Ground-state bootstrap of a soft mode with three components

On the whole of ℝ³, with ħ = 1, H = ½(p_x² + p_y² + p_z²) + V and
  V = 0.5(x² + y² + z²) + 0.1(x² + y² + z²)² + 0.5(x²y² + x²z² + y²z²) + (x + y + z) − 2xyz.
Bound the ground energy E₀ on both sides.

Bounds, including derived ones, are rounded outwards (lower ones down, upper ones up). Widths, growth factors and percentages come from the printed numbers, and keep two significant digits.

Expanded, V = 0.1x⁴ + 0.7x²y² + 0.7x²z² + 0.1y⁴ + 0.7y²z² + 0.1z⁴ − 2xyz + 0.5x² + 0.5y² + 0.5z² + x + y + z. The ground state is invariant under (y, z) → (z, y) and (x, y) → (y, x). The partial derivatives of V are
  V_x = 0.4x³ + 1.4xy² + 1.4xz² − 2yz + x + 1
  V_y = 1.4x²y + 0.4y³ + 1.4yz² − 2xz + y + 1
  V_z = 1.4x²z + 1.4y²z + 0.4z³ − 2xy + z + 1
Stationarity, ⟨[H, O]⟩ = 0, gives
  O = xp_x: ⟨p_x²⟩ = 0.4⟨x⁴⟩ + 1.4⟨x²y²⟩ + 1.4⟨x²z²⟩ − 2⟨xyz⟩ + ⟨x²⟩ + ⟨x⟩
  O = p_x: 0.4⟨x³⟩ + 1.4⟨xy²⟩ + 1.4⟨xz²⟩ − 2⟨yz⟩ + ⟨x⟩ + 1 = 0
So E₀ = ⟨ε⟩, with ε = 0.3x⁴ + 2.1x²y² + 2.1x²z² + 0.3y⁴ + 2.1y²z² + 0.3z⁴ − 5xyz + x² + y² + z² + 1.5x + 1.5y + 1.5z.

Every state has ⟨O†O⟩ ≥ 0, and the ground state also has ⟨O†[H, O]⟩ ≥ 0, as O cannot lower its energy. For O = ∂_x + W, with a polynomial W, these are ⟨P⟩ ≥ 0 and ⟨N⟩ ≥ 0, where
  P = xV_x + W² − W_x, N = ½V_xx − 2WV_x + 0.5|∇W|², and likewise in the other variables.

From below:
  O = ∂_x + 0.6 + 1.2x − 0.1x² − 0.1xy − 0.1xz − 0.1y² − 0.5yz − 0.1z²: P₁ = 0.41x⁴ + 0.02x³y + 0.02x³z + 1.43x²y² + 0.12x²yz + 1.43x²z² + 0.02xy³ + 0.12xy²z + 0.12xyz² + 0.02xz³ + 0.01y⁴ + 0.1y³z + 0.27y²z² + 0.1yz³ + 0.01z⁴ − 0.24x³ − 0.24x²y − 0.24x²z − 0.24xy² − 3.2xyz − 0.24xz² + 2.32x² − 0.12xy − 0.12xz − 0.12y² − 0.6yz − 0.12z² + 2.64x + 0.1y + 0.1z − 0.84
  O = ∂_y + 0.6 + 1.2y − 0.1x² − 0.1xy − 0.5xz − 0.1y² − 0.1yz − 0.1z²: P₂ = 0.01x⁴ + 0.02x³y + 0.1x³z + 1.43x²y² + 0.12x²yz + 0.27x²z² + 0.02xy³ + 0.12xy²z + 0.12xyz² + 0.1xz³ + 0.41y⁴ + 0.02y³z + 1.43y²z² + 0.02yz³ + 0.01z⁴ − 0.24x²y − 0.24xy² − 3.2xyz − 0.24y³ − 0.24y²z − 0.24yz² − 0.12x² − 0.12xy − 0.6xz + 2.32y² − 0.12yz − 0.12z² + 0.1x + 2.64y + 0.1z − 0.84
  O = ∂_z + 0.6 + 1.2z − 0.1x² − 0.5xy − 0.1xz − 0.1y² − 0.1yz − 0.1z²: P₃ = 0.01x⁴ + 0.1x³y + 0.02x³z + 0.27x²y² + 0.12x²yz + 1.43x²z² + 0.1xy³ + 0.12xy²z + 0.12xyz² + 0.02xz³ + 0.01y⁴ + 0.02y³z + 1.43y²z² + 0.02yz³ + 0.41z⁴ − 0.24x²z − 3.2xyz − 0.24xz² − 0.24y²z − 0.24yz² − 0.24z³ − 0.12x² − 0.6xy − 0.12xz − 0.12y² − 0.12yz + 2.32z² + 0.1x + 0.1y + 2.64z − 0.84
  ε − 0.5P₁ − 0.5P₂ − 0.5P₃ = 0.085x⁴ − 0.07x³y − 0.07x³z + 0.535x²y² − 0.18x²yz + 0.535x²z² − 0.07xy³ − 0.18xy²z − 0.18xyz² − 0.07xz³ + 0.085y⁴ − 0.07y³z + 0.535y²z² − 0.07yz³ + 0.085z⁴ + 0.12x³ + 0.24x²y + 0.24x²z + 0.24xy² − 0.2xyz + 0.24xz² + 0.12y³ + 0.24y²z + 0.24yz² + 0.12z³ − 0.04x² + 0.42xy + 0.42xz − 0.04y² + 0.42yz − 0.04z² + 0.08x + 0.08y + 0.08z + 1.26
This is 1.04 plus a sum of squares, whose exact Gram matrix has size 10.
Hence E₀ ≥ 1.04.

From above:
  O = ∂_x + 2x + 0.1y + 0.1z: N₄ = −1.6x⁴ − 0.08x³y − 0.08x³z − 5.6x²y² − 5.6x²z² − 0.28xy³ − 0.28xy²z − 0.28xyz² − 0.28xz³ + 8xyz + 0.4y²z + 0.4yz² − 3.4x² − 0.2xy − 0.2xz + 0.7y² + 0.7z² − 4x − 0.2y − 0.2z + 2.51
  O = ∂_y + 0.1x + 2y + 0.1z: N₅ = −0.28x³y − 5.6x²y² − 0.28x²yz − 0.08xy³ − 0.28xyz² − 1.6y⁴ − 0.08y³z − 5.6y²z² − 0.28yz³ + 0.4x²z + 8xyz + 0.4xz² + 0.7x² − 0.2xy − 3.4y² − 0.2yz + 0.7z² − 0.2x − 4y − 0.2z + 2.51
  O = ∂_z + 0.1x + 0.1y + 2z: N₆ = −0.28x³z − 0.28x²yz − 5.6x²z² − 0.28xy²z − 0.08xz³ − 0.28y³z − 5.6y²z² − 0.08yz³ − 1.6z⁴ + 0.4x²y + 0.4xy² + 8xyz + 0.7x² − 0.2xz + 0.7y² − 0.2yz − 3.4z² − 0.2x − 0.2y − 4z + 2.51
  −ε − 0.3N₄ − 0.3N₅ − 0.3N₆ + 0.2V_x + 0.2V_y + 0.2V_z = 0.18x⁴ + 0.108x³y + 0.108x³z + 1.26x²y² + 0.168x²yz + 1.26x²z² + 0.108xy³ + 0.168xy²z + 0.168xyz² + 0.108xz³ + 0.18y⁴ + 0.108y³z + 1.26y²z² + 0.108yz³ + 0.18z⁴ + 0.08x³ + 0.16x²y + 0.16x²z + 0.16xy² − 2.2xyz + 0.16xz² + 0.08y³ + 0.16y²z + 0.16yz² + 0.08z³ − 0.4x² − 0.28xy − 0.28xz − 0.4y² − 0.28yz − 0.4z² + 0.02x + 0.02y + 0.02z − 1.659
This is −2.22 plus a sum of squares, whose exact Gram matrix has size 10.
Hence E₀ ≤ 2.22.

Give weight 1 to x, y and z and weight 2 to each momentum. Both conditions, for all O up to a total weight, and stationarity, for products of two such O, form a semidefinite program in the moments. Its least and greatest ⟨H⟩ bound E₀, and its duals are checked exactly. The width between the bounds is relative to the zero-point energy, E₀ − min V ≈ 2.12.

constraints | free moments | lower | upper | width | seconds
⟨V⟩ with position moments only | 10 | −0.7726 | none | — | 0.03
weight 2, without ⟨O†[H, O]⟩ ≥ 0 | 9 | 1.09 | none | — | 0.04
weight 2 (13 operators) | 13 | 1.09 | 1.91 | 0.39 | 0.06
weight 3 (32 operators) | 34 | 1.3418 | 1.365 | 0.011 | 0.2
weight 4 (71 operators) | 62 | 1.344784 | 1.34507 | 1.3×10⁻⁴ | 1
weight 5 (140 operators) | 118 | 1.34480126 | 1.34480158 | 1.5×10⁻⁷ | 15

Trial states give E₀ ≤ 1.436 (Hartree product) and E₀ ≤ 1.34480130 (24 oscillator states a variable). The bootstrap's upper bound passes the first at weight 3.

With constraints left out at weight 4, each bound's distance from the opposite end of the best interval, [1.34480126, 1.34480130], grows by the factor in brackets:

restriction | lower | upper
no product of two momenta | 1.34469 (×6.4) | 1.34520 (×1.5)
no O above weight 2 mixes variables | 1.18 (×9500) | 1.72 (×1400)
no O above weight 2 mixes three variables | 1.344776 (×1.5) | 1.34577 (×3.6)
⟨O†[H, O]⟩ ≥ 0 only to weight 3, stationarity kept | 1.3419 (×170) | 1.365 (×75)
⟨O†O⟩ only to weight 3 | 1.3433 (×87) | 1.3504 (×21)

The same constraints bound other means. The further columns are uncertified.

mean of | certified at weight 4 | a loose optimum at weight 2, without ⟨O†[H, O]⟩ ≥ 0 | Hartree product state
x | [−0.34597, −0.34587] | −0.35 | −0.31
x² | [0.45351, 0.45386] | 0.53 | 0.41
xy | [0.07526, 0.07542] | 0.046 | 0.099
x⁴ | [0.57346, 0.57413] | 0.79 | 0.47
p_x² | [0.79714, 0.79735] | 0.67 | 0.81

O = y − z − 0.14xy + 0.14xz + 0.01y² − 0.01z² − 0.05x²y + 0.05x²z + 0.01xy² − 0.01xz² has zero mean, ⟨O[H, O]⟩ ≤ 1.0519 and ⟨O²⟩ ≥ 0.7999, so E₁ − E₀ ≤ 1.316 (diagonalization gives 1.310). The variance of x is at least 0.333, so the dipole sum rule makes its polarizability at least 4 × 0.333² ≥ 0.443. A Gaussian with variances 0.31, 0.31 and 0.31, centred at (−0.31, −0.31, −0.31), gives E₀ ≤ 1.4377, above the best upper bound by 4.4% of the zero-point energy.